Ground-state bootstrap of a soft mode with three components

On the whole of ℝ³, with ħ = 1, H = ½(p_x² + p_y² + p_z²) + V and
  V = 2(x² + y² + z²) + 0.25(x² + y² + z²)².
Bound the ground energy E₀ on both sides.

Bounds, including derived ones, are rounded outwards (lower ones down, upper ones up). Widths and growth factors come from the printed numbers, and keep two significant digits.

Expanded, V = 0.25x⁴ + 0.5x²y² + 0.5x²z² + 0.25y⁴ + 0.5y²z² + 0.25z⁴ + 2x² + 2y² + 2z². The ground state is invariant under z → −z, y → −y, x → −x, (y, z) → (z, y) and (x, y) → (y, x). The partial derivatives of V are
  V_x = x³ + xy² + xz² + 4x
  V_y = x²y + y³ + yz² + 4y
  V_z = x²z + y²z + z³ + 4z
Stationarity, ⟨[H, O]⟩ = 0, gives
  O = xp_x: ⟨p_x²⟩ = ⟨x⁴⟩ + ⟨x²y²⟩ + ⟨x²z²⟩ + 4⟨x²⟩
So E₀ = ⟨ε⟩, with ε = 0.75x⁴ + 1.5x²y² + 1.5x²z² + 0.75y⁴ + 1.5y²z² + 0.75z⁴ + 4x² + 4y² + 4z².

Every state has ⟨O†O⟩ ≥ 0, and the ground state also has ⟨O†[H, O]⟩ ≥ 0, as O cannot lower its energy. For O = ∂_x + W, with a polynomial W, these are ⟨P⟩ ≥ 0 and ⟨N⟩ ≥ 0, where
  P = xV_x + W² − W_x, N = ½V_xx − 2WV_x + 0.5|∇W|², and likewise in the other variables.

From below:
  O = ∂_x + 2.2x: P₁ = x⁴ + x²y² + x²z² + 8.84x² − 2.2
  O = ∂_y + 2.2y: P₂ = x²y² + y⁴ + y²z² + 8.84y² − 2.2
  O = ∂_z + 2.2z: P₃ = x²z² + y²z² + z⁴ + 8.84z² − 2.2
  ε − 0.5P₁ − 0.5P₂ − 0.5P₃ = 0.25x⁴ + 0.5x²y² + 0.5x²z² + 0.25y⁴ + 0.5y²z² + 0.25z⁴ − 0.42x² − 0.42y² − 0.42z² + 3.3
This equals 3.12 + vᵀGv, where the positive pivots of G's Gaussian elimination show that it is a sum of squares:
  v = (x² + y² + z², 1), G = [0.25, −0.21; −0.21, 0.18], pivots ≈ 0.25, 0.0036
Hence E₀ ≥ 3.12.

From above:
  O = ∂_x + 2.3x: N₄ = −4.6x⁴ − 4.6x²y² − 4.6x²z² − 16.9x² + 0.5y² + 0.5z² + 4.645
  O = ∂_y + 2.3y: N₅ = −4.6x²y² − 4.6y⁴ − 4.6y²z² + 0.5x² − 16.9y² + 0.5z² + 4.645
  O = ∂_z + 2.3z: N₆ = −4.6x²z² − 4.6y²z² − 4.6z⁴ + 0.5x² + 0.5y² − 16.9z² + 4.645
  −ε − 0.23N₄ − 0.23N₅ − 0.23N₆ = 0.308x⁴ + 0.616x²y² + 0.616x²z² + 0.308y⁴ + 0.616y²z² + 0.308z⁴ − 0.343x² − 0.343y² − 0.343z² − 3.20505
This equals −3.304 + vᵀGv:
  v = (x² + y² + z², 1), G = [0.308, −0.1715; −0.1715, 0.09895], pivots ≈ 0.31, 0.0035
Hence E₀ ≤ 3.304.

Give weight 1 to x, y and z and weight 2 to each momentum. Both conditions, for all O up to a total weight, and stationarity, for products of two such O, form a semidefinite program in the moments. Its least and greatest ⟨H⟩ bound E₀, and its duals are checked exactly. The width between the bounds is relative to the zero-point energy, E₀ − min V ≈ 3.20.

constraints | free moments | lower | upper | width | seconds
⟨V⟩ with position moments only | 3 | 0 | none | — | 0.02
weight 2, without ⟨O†[H, O]⟩ ≥ 0 | 3 | 3.129 | none | — | 0.05
weight 2 (13 operators) | 3 | 3.129 | 3.292 | 0.051 | 0.06
weight 3 (32 operators) | 7 | 3.204120 | 3.2067 | 8.1×10⁻⁴ | 0.2
weight 4 (71 operators) | 13 | 3.20418059 | 3.2041850 | 1.4×10⁻⁶ | 0.4
weight 5 (140 operators) | 22 | 3.20418060 | 3.20418061 | 3.1×10⁻⁹ | 0.9

Trial states give E₀ ≤ 3.20489 (Hartree product) and E₀ ≤ 3.20418061 (24 oscillator states a variable). The bootstrap's upper bound passes the first at weight 4.

With constraints left out at weight 3, each bound's distance from the opposite end of the best interval, [3.20418060, 3.20418061], grows by the factor in brackets:

restriction | lower | upper
momenta appear in no product | 3.20349 (×11) | 3.292 (×35)
no O above weight 2 mixes variables | 3.2023 (×31) | 3.2099 (×2.3)
no O above weight 2 mixes three variables | 3.204120 (×1.0) | 3.2067 (×1.0)
⟨O†O⟩ only without momenta | 1.84 (×23000) | 3.292 (×35)
⟨O†O⟩ only to weight 2 | 3.129 (×1200) | 3.292 (×35)

The same constraints bound other means. The further columns are uncertified.

mean of | certified at weight 3 | a loose optimum at weight 2, without ⟨O†[H, O]⟩ ≥ 0 | Hartree product state
x² | [0.22126, 0.22181] | 0.2308 | 0.22
x²y² | [0.0480, 0.0494] | 0.018 | 0.049
x⁴ | [0.1445, 0.1478] | 0.1243 | 0.14
p_x² | [1.1283, 1.1299] | 1.08 | 1.13

The loose optimum has ⟨x⁴⟩/⟨x²⟩² = 2.33, while the true ratio is in [2.937, 3.020]. The covariance of x² and y² is in [−0.0012, 0.0005], which leaves its sign open. O = x − 0.02x³ − 0.02xy² − 0.02xz² has zero mean, ⟨O[H, O]⟩ ≤ 0.4785 and ⟨O²⟩ ≥ 0.2115, so E₁ − E₀ ≤ 2.263 (diagonalization gives 2.254).